The best order of 9 unequal screened charges in a linear harmonic trap

9 classical particles move on the x axis: 5 of kind A (charge q = 1, trap energy 0.5x²), 3 of kind B (charge q = 2, trap energy 0.5x²) and 1 of kind C (charge q = 4, trap energy 0.5x²). A pair at distance r adds qq′ exp(−r)/r. Find the order in the ground state, and enclose its energy E₀.

Bounds, including the cost of other orders, are rounded outwards (lower ones down, upper ones up), and the closest rival's energy down and its slack up. Percentages come from the printed bounds.

Clusters first. Write each trap energy as kx²/2. The k total 9, so Lagrange's identity bounds the trap energy below by Σ_pairs kk′r²/18, and each pair can be minimized alone.
pair | number | energy | best r | minimum
AA | 10 | (1/18)r² + exp(−r)/r | 1.658 | 0.2676
AB | 15 | (1/18)r² + 2 exp(−r)/r | 1.959 | 0.3572
AC | 5 | (1/18)r² + 4 exp(−r)/r | 2.289 | 0.4682
BB | 3 | (1/18)r² + 4 exp(−r)/r | 2.289 | 0.4682
BC | 3 | (1/18)r² + 8 exp(−r)/r | 2.649 | 0.6034
So E₀ ≥ 13.58. The sum of a triple's three such pair energies has the minimum (certified as below) AAA 1.011 (×10), AAB 1.202 (×30), AAC 1.437 (×10), BAB 1.407 (×15), BAC 1.657 (×15), BBB 1.845 (×1), BBC 2.143 (×3). Each pair lies in 7 triples, and dividing the total by 7 gives E₀ ≥ 16.39. The 126 clusters of 4, divided by 21, give 18.76. The 126 clusters of 5, divided by 35, give 20.85.

In a fixed order each pair energy is convex in x′ − x, so it lies above its tangent at trial positions, a constant force qq′ e⁻ʳ(1 + r)/r². The particles then decouple. With G the net force on one from the others, minimizing kx²/2 − Gx gives E ≥ E_trial − Σ (kx − G)²/(2k) for that whole order. Take BBAAAAABC at −2.9, −1.82, −1.07, −0.54, −0.03, 0.47, 1, 1.75, 3.13. For each later particle, a row gives the distance, the pair energy and the force on that particle.
B₁ | 1.08, 1.2578, 2.42235 | 1.83, 0.1753, 0.27112 | 2.36, 0.08, 0.11392 | 2.87, 0.0395, 0.05328 | 3.37, 0.0204, 0.02647 | 3.9, 0.0104, 0.01304 | 4.65, 0.0082, 0.00999 | 6.03, 0.0032, 0.00372
B₂ | 0.75, 1.2596, 2.93917 | 1.28, 0.4344, 0.77383 | 1.79, 0.1865, 0.29076 | 2.29, 0.0884, 0.12706 | 2.82, 0.0423, 0.05726 | 3.57, 0.0315, 0.04038 | 4.95, 0.0114, 0.01376
A₃ | 0.53, 1.1106, 3.206 | 1.04, 0.3399, 0.66665 | 1.54, 0.1392, 0.2296 | 2.07, 0.061, 0.09041 | 2.82, 0.0423, 0.05726 | 4.2, 0.0143, 0.01768
A₄ | 0.51, 1.1774, 3.48615 | 1.01, 0.3606, 0.71766 | 1.54, 0.1392, 0.2296 | 2.29, 0.0884, 0.12706 | 3.67, 0.0278, 0.03533
A₅ | 0.5, 1.2131, 3.63918 | 1.03, 0.3466, 0.68312 | 1.78, 0.1895, 0.29593 | 3.16, 0.0537, 0.0707
A₆ | 0.53, 1.1106, 3.206 | 1.28, 0.4344, 0.77383 | 2.66, 0.1052, 0.14473
A₇ | 0.75, 1.2596, 2.93917 | 2.13, 0.2232, 0.32794
B₈ | 1.38, 1.4584, 2.51526
particle | G | kx | slack
B₁ | −2.91389 | −2.9 | 9.65×10⁻⁵
B₂ | −1.81987 | −1.82 | 8.45×10⁻⁹
A₃ | −1.05731 | −1.07 | 8.05×10⁻⁵
A₄ | −0.50205 | −0.54 | 0.000720
A₅ | −0.19209 | −0.03 | 0.0131
A₆ | 0.61541 | 0.47 | 0.0106
A₇ | 1.01232 | 1 | 7.59×10⁻⁵
B₈ | 1.72836 | 1.75 | 0.000234
C₉ | 3.12912 | 3.13 | 3.87×10⁻⁷
The rows' pair energies sum to 1.5948 + 2.0541 + 1.7073 + 1.7934 + 1.8029 + 1.6502 + 1.4828 + 1.4584, and the trap adds 13.6201. The minimum for BBAAAAABC is therefore in [27.139, 27.165].

trial for BBAAAAABC | lower | upper | gap/E₀
equal spacing 0.8 from −3.2, matched to the equilibrium | −68 | 33 | 372%
equilibrium rounded to 0.1 | 24.4 | 27.3 | 11%
equilibrium rounded to 0.01 | 27.139 | 27.165 | 0.096%
equilibrium rounded to 0.001 | 27.16344 | 27.16358 | 0.00052%
Measured from the final upper bound, the cluster bounds leave 50%, 40%, 31% and 23%.

The closest rival, BBAAAABAC, taken at −2.92, −1.84, −1.09, −0.57, −0.06, 0.45, 1.13, 1.85, 3.06, has the unbalanced forces 0.001, −0.014, −0.139, 0.201, −0.041, −0.02, −0.054, 0.097, −0.041, so it can't go below its energy less its slack, 27.633 − 0.039 = 27.594. Certifying all 252 orders (up to reflection) at their equilibria, in interval arithmetic, took 0.5 s. The table has the lowest 14 and the highest two.
rank | order | spacings | E, at least
1 | BBAAAAABC | 1.08, 0.75, 0.53, 0.51, 0.51, 0.53, 0.75, 1.38 | 27.16357
2 | BBAAAABAC | 1.08, 0.75, 0.53, 0.51, 0.51, 0.68, 0.73, 1.20 | 27.632
3 | BABAAAABC | 0.92, 0.72, 0.68, 0.51, 0.51, 0.53, 0.75, 1.38 | 27.686
4 | BBBAAAAAC | 1.07, 0.91, 0.68, 0.51, 0.51, 0.53, 0.58, 1.20 | 27.701
5 | BAAAAABBC | 0.92, 0.58, 0.53, 0.51, 0.51, 0.68, 0.91, 1.37 | 27.872
6 | BBAAABAAC | 1.08, 0.75, 0.53, 0.51, 0.65, 0.67, 0.58, 1.20 | 27.906
7 | BBABAAAAC | 1.07, 0.75, 0.67, 0.65, 0.51, 0.52, 0.58, 1.20 | 27.930
8 | BAABAAABC | 0.91, 0.58, 0.67, 0.65, 0.51, 0.53, 0.74, 1.37 | 27.993
9 | BBAABAAAC | 1.07, 0.75, 0.53, 0.65, 0.65, 0.53, 0.58, 1.20 | 28.002
10 | BAAAABABC | 0.91, 0.58, 0.52, 0.51, 0.65, 0.67, 0.75, 1.37 | 28.071
11 | BAAABAABC | 0.91, 0.57, 0.53, 0.65, 0.65, 0.53, 0.74, 1.37 | 28.116
12 | BABAAABAC | 0.91, 0.72, 0.68, 0.51, 0.51, 0.68, 0.72, 1.20 | 28.16
13 | BABAABAAC | 0.91, 0.72, 0.68, 0.51, 0.65, 0.66, 0.58, 1.19 | 28.44
14 | BAABAABAC | 0.91, 0.58, 0.66, 0.65, 0.51, 0.68, 0.72, 1.20 | 28.48
251 | AAABBCBAA | 0.65, 0.55, 0.64, 0.79, 1.00, 1.01, 0.68, 0.64 | 36.05
252 | AAABCBBAA | 0.65, 0.55, 0.64, 0.99, 1.00, 0.81, 0.68, 0.64 | 36.21
The first equilibrium's energy is at most 27.16358. So 27.16357 ≤ E₀ ≤ 27.16358, and the ground state is BBAAAAABC. Any inequivalent order costs at least 0.46 more, about 1.7% of E₀.